Borromean windows of AAABB and its parts, in Yukawa wells

Particles move in the three-dimensional continuum at zero total momentum, with H = Σkᵢpᵢ² + gΣxᵢⱼ v(rᵢⱼ), p = −i∇ and v(r) = −exp(−r)/r. Here k = ħ²/2m is 1/4 for A and 1 for B, and x is 0.4 for AA, 1 for AB and 0 for BB. Like particles are bosons. For AAA, AAB, ABB, AAAB, AABB and AAABB, numbered as written, bound the critical g above which H has negative spectrum. Which can be bound while none of their parts is?

Bounds are rounded outwards (lower ones down, upper ones up), which can only narrow a proved window. The table's ratios come from the printed bounds, and are also rounded outwards.

Counting nodes at zero energy shows that p² + gv first binds at g₀ ∈ [1.6798, 1.6799]. So a pair binds at g₀(kᵢ + kⱼ)/x, which is in [2.099, 2.100] for AA and [2.099, 2.100] for AB.
If the kinetic energy T is at least Σaᵢⱼpᵢⱼ², with each pᵢⱼ conjugate to rᵢⱼ, then H ≥ 0 for g ≤ g₀ min(a/x). The naive shares (kᵢ + kⱼ)/(number of bodies − 1) drop each pair's overall motion, and Hall and Post's (kᵢ + kⱼ)(mᵢ + mⱼ)/Σm do not. Better still, take a simplex with squared edges Dᵢⱼ, put (Dⱼₗ − Dᵢₗ)/2Dᵢⱼ of each spectator's pₗ into pᵢⱼ, match T whenever pᵢ = −pⱼ and the rest vanish, and tune D until a is nearly proportional to x. Shares and their equations are exact rationals, used unrounded, and decimals of a/x are rounded down. In the other direction, a trial state has negative energy above g = ⟨T⟩/⟨−Σxv⟩.

AAA. For AA, the naive a/x = 5/8 gives 1.049, and Hall and Post's 5/6 gives 1.399. A Gaussian with ⟨r²⟩ ≈ 4.05 has ⟨T⟩ ≤ 0.5559 and ⟨Σxv⟩ ≤ −0.2461, so its energy is negative from g = 2.259.

AAB. For AA and AB, the naive a/x = (5/8, 5/8) gives 1.049, and Hall and Post's (10/9, 25/36) gives 1.166. Edges D₁₂ = 25 and D₁₃ = 38 give p₁₂ = (p₁ − p₂)/2 and p₁₃ = (p₁ − p₃)/2 + (13/76)p₂. Matching needs
a₁₂ + 0.2164 a₁₃ ≈ 0.5
(1/4) a₁₂ + 1.4503 a₁₃ ≈ 1.25
so T ≈ 0.3256 p₁₂² + 0.8058 (p₁₃² + p₂₃²). Now a/x ≥ (0.8140, 0.8057), and nothing binds up to 1.353. A Gaussian with ⟨r²⟩ ≈ (3.02, 4.40) has ⟨T⟩ ≤ 1.068 and ⟨Σxv⟩ ≤ −0.4865, so its energy is negative from g = 2.196.

ABB. For AB, the naive a/x = 5/8 gives 1.049, and Hall and Post's 25/24 gives 1.749. Edges D₁₂ = 34 and D₂₃ = 61 give p₁₂ = (p₁ − p₂)/2 + (27/68)p₃ and p₂₃ = (p₂ − p₃)/2. Matching needs
(4673/4624) a₁₂ + (1/4) a₂₃ = 5/4
(3721/2312) a₁₂ + a₂₃ = 2
so T = (2312/1875) (p₁₂² + p₁₃²) + (29/1875) p₂₃². Now a/x ≥ 1.233, and nothing binds up to 2.071. A Gaussian with ⟨r²⟩ ≈ (4.05, 7.28) has ⟨T⟩ ≤ 1.376 and ⟨Σxv⟩ ≤ −0.4102, so its energy is negative from g = 3.355.

AAAB. For AA and AB, the naive a/x = (5/12, 5/12) gives 0.699, and Hall and Post's (10/13, 0.4807) gives 0.807. Edges D₁₂ = 19 and D₁₄ = 28 give p₁₂ = (p₁ − p₂)/2 and p₁₄ = (p₁ − p₄)/2 + (9/56)(p₂ + p₃). Matching needs
(3/2) a₁₂ + (361/1568) a₁₄ = 1/2
(1/2) a₁₂ + (2937/1568) a₁₄ = 5/4
so T = (313/1300) (p₁₂² + p₁₃² + p₂₃²) + (196/325) (p₁₄² + p₂₄² + p₃₄²). Now a/x ≥ (0.6019, 0.6030), and nothing binds up to 1.011. A Gaussian with ⟨r²⟩ ≈ (3.23, 4.59) has ⟨T⟩ ≤ 1.391 and ⟨Σxv⟩ ≤ −0.8491, so its energy is negative from g = 1.639.

AABB. For AA and AB, the naive a/x = (5/12, 5/12) gives 0.699, and Hall and Post's (1, 5/8) gives 1.049. Edges D₁₂ = 32, D₁₃ = 61 and D₃₄ = 100 give p₁₂ = (p₁ − p₂)/2, p₁₃ = (p₁ − p₃)/2 + (29/122)p₂ + (39/122)p₄ and p₃₄ = (p₃ − p₄)/2. Matching needs
a₁₂ + 0.2752 a₁₃ ≈ 0.5
(1/4) a₁₂ + 1.5834 a₁₃ + (1/4) a₃₄ ≈ 1.25
2.6874 a₁₃ + a₃₄ ≈ 2
so T ≈ 0.2959 p₁₂² + 0.7416 (p₁₃² + p₁₄² + p₂₃² + p₂₄²) + 0.007015 p₃₄². Now a/x ≥ (0.7397, 0.7415), and nothing binds up to 1.242. A Gaussian with ⟨r²⟩ ≈ (2.44, 4.41, 7.18) has ⟨T⟩ ≤ 1.789 and ⟨Σxv⟩ ≤ −0.8854, so its energy is negative from g = 2.021.

AAABB. For AA and AB, the naive a/x = (5/16, 5/16) gives 0.524, and Hall and Post's (5/7, 0.4464) gives 0.749. Edges D₁₂ = 32, D₁₄ = 57 and D₄₅ = 89 give p₁₂ = (p₁ − p₂)/2, p₁₄ = (p₁ − p₄)/2 + (25/114)(p₂ + p₃) + (16/57)p₅ and p₄₅ = (p₄ − p₅)/2. Matching needs
(3/2) a₁₂ + 0.3152 a₁₄ ≈ 0.5
(1/2) a₁₂ + 2.0904 a₁₄ + (1/4) a₄₅ ≈ 1.25
3.6570 a₁₄ + a₄₅ ≈ 2
so T ≈ 0.2189 (p₁₂² + p₁₃² + p₂₃²) + 0.5446 (p₁₄² + p₁₅² + p₂₄² + p₂₅² + p₃₄² + p₃₅²) + 0.008393 p₄₅². Now a/x ≥ (0.5472, 0.5446), and nothing binds up to 0.914. A Gaussian with ⟨r²⟩ ≈ (2.72, 4.60, 7.11) has ⟨T⟩ ≤ 2.144 and ⟨Σxv⟩ ≤ −1.441, so its energy is negative from g = 1.488.

Sums of correlated Gaussians (their number and time in brackets) give upper bounds. A cluster also has negative spectrum once any part of it does, which gives the better upper bound 2.100 for ABB (from AB). The last column is the critical g relative to the g at which one of the cluster's pairs first binds, so it is at most 1.
cluster | critical g ≥ | ≤, small basis | ≤, large basis | ratio
AAA | 1.399 | 1.708 (8, 0.3 s) | 1.700 (32, 3.3 s) | [0.666, 0.810]
AAB | 1.353 | 1.678 (8, 0.1 s) | 1.654 (32, 1.1 s) | [0.644, 0.788]
ABB | 2.071 | 2.119 (8, 0.1 s) | 2.105 (32, 0.8 s) | [0.986, 1.000]
AAAB | 1.011 | 1.349 (6, 0.3 s) | 1.327 (28, 5.5 s) | [0.481, 0.633]
AABB | 1.242 | 1.570 (10, 0.4 s) | 1.554 (48, 10 s) | [0.591, 0.741]
AAABB | 0.914 | 1.238 (6, 0.6 s) | 1.220 (28, 22 s) | [0.435, 0.582]
AAA is bound with no bound part for 1.700 < g ≤ 2.099. AAB is bound with no bound part for 1.654 < g ≤ 2.099. For ABB no window below the pair's 2.099 is proved. AAAB is bound with no bound part for 1.327 < g ≤ 1.353. AABB has negative spectrum before any pair does, but AAB is only excluded up to 1.353, so which of them binds first is undecided. AAABB has negative spectrum before any pair does, but AAAB is only excluded up to 1.011, so which of them binds first is undecided.